Building Bazley's bound for ¹Σ⁺, ³Σ⁺ and ³Π in BeHeH⁵⁺ (line with spacings R and 2R, R = 1 bohr)

Two electrons move in the continuum around fixed nuclei: He, H and Be lie on a line in that order, with spacings R and 2R, where R = 1. In atomic units Ĥ = h₁ + h₂ + 1/r₁₂, with h = −∇²/2 − 2/r_He − 1/r_H − 4/r_Be. Energies omit the nuclear repulsion, 2/1 + 4/2 + 8/3 ≈ 6.667. The point group is C∞v, of whose rotations about the z axis only multiples of 45° are used to sort the states. In each of the sectors ¹Σ⁺ (totally symmetric), ³Σ⁺ and ³Π (transforming like x), the levels are E₀ ≤ E₁ ≤ …, with each multiplet counted once. Which configurations carry the lower bound on E₀?

Bounds are rounded outwards (lower ones down, upper ones up). Gaps and percentages come from the printed numbers.

The states of h below −1.63 are counted by the eigenvalues above 1 of its Birman–Schwinger kernel. Expanding that in 1518 Sturmians, with a bound on the rest, shows that eigenvalue number 18 is at most 0.977, so there are only 17: 7×σ + 4×π + δ. Gaussian orbitals |i⟩ approximate those, and 5×σ + 2×π more, marked °, allow for correlation. Bounds on their residuals prove h ≥ Σ eᵢ|i⟩⟨i| − 1.63(1 − P), where P projects on all 26. These are the main ones used below, with their radius about the centre of charge, their mean inverse distance from each kind of centre (which shows where they sit) and their e:

orbital | √⟨r²⟩ | ⟨1/r_He⟩ | ⟨1/r_H⟩ | ⟨1/r_Be⟩ | e
1σ | 1.21 | 0.33 | 0.50 | 4.00 | −9.176
2σ | 1.67 | 1.73 | 1.31 | 0.42 | −4.541
3σ | 1.39 | 0.88 | 0.87 | 0.84 | −3.588
1π | 1.62 | 0.36 | 0.52 | 0.99 | −3.148
4σ | 2.2 | 0.27 | 0.37 | 1.04 | −2.900
5σ | 1.8 | 0.84 | 1.04 | 0.70 | −2.442
2π | 2.0 | 0.64 | 0.69 | 0.49 | −2.405
6σ | 2.5 | 0.56 | 0.54 | 0.44 | −2.038
3π | 2.7 | 0.46 | 0.47 | 0.47 | −1.709
4π | 3.0 | 0.34 | 0.37 | 0.48 | −1.679
8σ° | 2.0 | 0.34 | 0.54 | 2.01 | −1.341
5π° | 2.0 | 0.64 | 0.75 | 0.91 | −0.933
10σ° | 2.0 | 0.64 | 0.71 | 1.41 | −0.657
11σ° | 2.1 | 1.67 | 0.91 | 1.30 | −0.357
6π° | 2.1 | 0.38 | 0.50 | 1.52 | −0.338
12σ° | 1.8 | 1.95 | 0.76 | 1.80 | 0.073

Without repulsion a configuration has its bare energy, the sum of its e. A state with an electron outside P is only known to lie above −9.176 − 1.63 = −10.806, a ceiling on every bound from these orbitals. Bazley's projection restores part of the repulsion: by Cauchy–Schwarz, 1/r₁₂ is at least the operator that is (Q r₁₂ Q)⁻¹ on a set Q of configurations and 0 elsewhere, so that replacement lowers every level. A bound is set either by an eigenvalue of the matrix inside Q or by something left outside. Q starts from the lowest configuration. Each later step adds the lowest one outside if that holds the bound down, and otherwise the one that gains most at that step. The first few give a certificate: with their bare energies D on a diagonal and a rounded matrix M ≥ Q r₁₂ Q, completing squares in D + M⁻¹ − x leaves as many negative ones as there are eigenvalues below x. That is done with the exact M⁻¹ and shown rounded, without terms under 0.0005, and rounding M and x can leave it a little below the table's row for the same configurations. The conclusions use each table's last row, and not these short certificates.

¹Σ⁺ has 12·13/2 (σ⊗σ) + 6·7/2 (π⊗π) + 1·2/2 (δ⊗δ) = 100 configurations. From above, 128 correlated Gaussians give −15.9954, which leaves 2.3566 to recover from bare (1σ)².

added to Q | its bare energy | bound set by | E₀ ≥ | recovered
(1σ)² | −9.176 − 9.176 = −18.352 | Q's matrix | −16.524 | 77.6%
1σ 4σ | −9.176 − 2.900 = −12.076 | Q's matrix | −16.491 | 79.0%
1σ 8σ° | −9.176 − 1.341 = −10.517 | Q's matrix | −16.457 | 80.4%
1σ 10σ° | −9.176 − 0.657 = −9.833 | Q's matrix | −16.426 | 81.7%
1σ 12σ° | −9.176 + 0.073 = −9.103 | Q's matrix | −16.411 | 82.4%
1σ 11σ° | −9.176 − 0.357 = −9.533 | Q's matrix | −16.393 | 83.1%
1σ 3σ | −9.176 − 3.588 = −12.764 | Q's matrix | −16.378 | 83.8%
all 100 |  | Q's matrix | −16.234 | 89.9%

For the first three, with x = −16.462:

rows of M | rows of M⁻¹, to four decimals | diagonal of D + M⁻¹ − x
0.548  −0.126  −0.081 | 1.9065  0.2312  0.1929 | 0.0165
−0.126  1.385  −0.415 | 0.2312  0.8266  0.2787 | 5.2126
−0.081  −0.415  1.298 | 0.1929  0.2787  0.8716 | 6.8166

The quadratic form is about 6.817(v₃ + 0.028v₁ + 0.041v₂)² + 5.201(v₂ + 0.043v₁)² + 0.0014v₁². Outside Q nothing is below 1σ 2σ at −13.717, so E₀ ≥ −16.462, against the table's −16.457.

³Σ⁺ has 12·11/2 (σ⊗σ) + 6·5/2 (π⊗π) = 81 configurations. From above, 256 correlated Gaussians give −13.3062, which leaves 0.4108 to recover from bare 1σ 2σ.

added to Q | its bare energy | bound set by | E₀ ≥ | recovered
1σ 2σ | −9.176 − 4.541 = −13.717 | Q's matrix | −13.340 | 91.8%
1σ 3σ | −9.176 − 3.588 = −12.764 | Q's matrix | −13.329 | 94.4%
1σ 5σ | −9.176 − 2.442 = −11.618 | Q's matrix | −13.327 | 94.9%
2σ 3σ | −4.541 − 3.588 = −8.129 | Q's matrix | −13.327 | 94.9%
1σ 6σ | −9.176 − 2.038 = −11.214 | Q's matrix | −13.326 | 95.2%
2σ 4σ | −4.541 − 2.900 = −7.441 | Q's matrix | −13.325 | 95.4%
2σ 8σ° | −4.541 − 1.341 = −5.882 | Q's matrix | −13.324 | 95.7%
all 81 |  | Q's matrix | −13.322 | 96.2%

For the first three, with x = −13.328:

rows of M | rows of M⁻¹, to four decimals | diagonal of D + M⁻¹ − x
2.649  −0.518  0.248 | 0.4006  0.1104  −0.0161 | 0.0116
−0.518  1.795  −0.577 | 0.1104  0.6386  0.1543 | 1.2026
0.248  −0.577  2.210 | −0.0161  0.1543  0.4946 | 2.2046

The quadratic form is about 2.205(v₃ − 0.007v₁ + 0.070v₂)² + 1.192(v₂ + 0.094v₁)² + 0.0010v₁². Outside Q nothing is below 1σ 4σ at −12.076, so E₀ ≥ −13.328, against the table's −13.327.

³Π has 12·6 (σ⊗π) + 6·1 (π⊗δ) = 78 configurations. From above, 256 correlated Gaussians give −11.5200, which leaves 0.8040 to recover from bare 1σ 1π.

added to Q | its bare energy | bound set by | E₀ ≥ | recovered
1σ 1π | −9.176 − 3.148 = −12.324 | Q's matrix | −11.593 | 90.9%
1σ 4π | −9.176 − 1.679 = −10.855 | 1σ 2π | −11.581 | 92.4%
1σ 2π | −9.176 − 2.405 = −11.581 | Q's matrix | −11.580 | 92.5%
1σ 6π° | −9.176 − 0.338 = −9.514 | Q's matrix | −11.565 | 94.4%
1π 4σ | −3.148 − 2.900 = −6.048 | Q's matrix | −11.562 | 94.8%
1σ 5π° | −9.176 − 0.933 = −10.109 | Q's matrix | −11.560 | 95.0%
1π 8σ° | −3.148 − 1.341 = −4.489 | Q's matrix | −11.558 | 95.3%
all 78 |  | Q's matrix | −11.542 | 97.3%

For the first three, with x = −11.581:

rows of M | rows of M⁻¹, to four decimals | diagonal of D + M⁻¹ − x
1.368  −0.320  −0.343 | 0.7812  0.0956  0.1109 | 0.0382
−0.320  2.813  −0.170 | 0.0956  0.3686  0.0373 | 1.0946
−0.343  −0.170  2.562 | 0.1109  0.0373  0.4076 | 0.4076

The quadratic form is about 1.095(v₂ + 0.087v₁ + 0.034v₃)² + 0.406(v₃ + 0.265v₁)² + 0.0013v₁². Outside Q nothing is below 1σ 3π at −10.885, so E₀ ≥ −11.581, against the table's −11.580.

Taking out of the full Q every configuration with an orbital of one symmetry lowers the bounds by:

orbitals | ¹Σ⁺ | ³Σ⁺ | ³Π
σ | 2.118 (to bare (1σ)²) | 0.395 (to bare 1σ 2σ) | 0.782 (to bare 1σ 1π)
π | 0.044 | under 0.001 | 0.782 (to bare 1σ 1π)
δ | under 0.001 | unused | 0.002

The full bounds took 9.2 s. In the vector that attains each (uncertified), the slack comes from the projected repulsion and from replacing h by e. Those two parts reach from the unrounded bound up to that vector's own true energy, and so need not add up to the gap to the Gaussians' upper bound. That gap is also given relative to the ionization energy (the ion's ground energy, from a separate trial function, less this level's upper bound: −9.169 + 15.995 = 6.826 for ¹Σ⁺, −9.169 + 13.306 = 4.137 for ³Σ⁺, −9.169 + 11.520 = 2.351 for ³Π).

sector | leading weights | true − projected repulsion | ⟨h₁ + h₂⟩ − bare | gap
¹Σ⁺ | (1σ)² 0.989, 1σ 4σ 0.0031, 1σ 3σ 0.0022 | 2.2680 − 2.0376 = 0.2304 | 0.0317 | 0.2386 (3.5%)
³Σ⁺ | 1σ 2σ 0.989, 1σ 3σ 0.010, 1σ 5σ 0.00017 | 0.3855 − 0.3850 = 0.0005 | 0.0151 | 0.0158 (0.38%)
³Π | 1σ 1π 0.891, 1σ 2π 0.093, 1σ 4π 0.010 | 0.7002 − 0.6856 = 0.0146 | 0.0151 | 0.0220 (0.94%)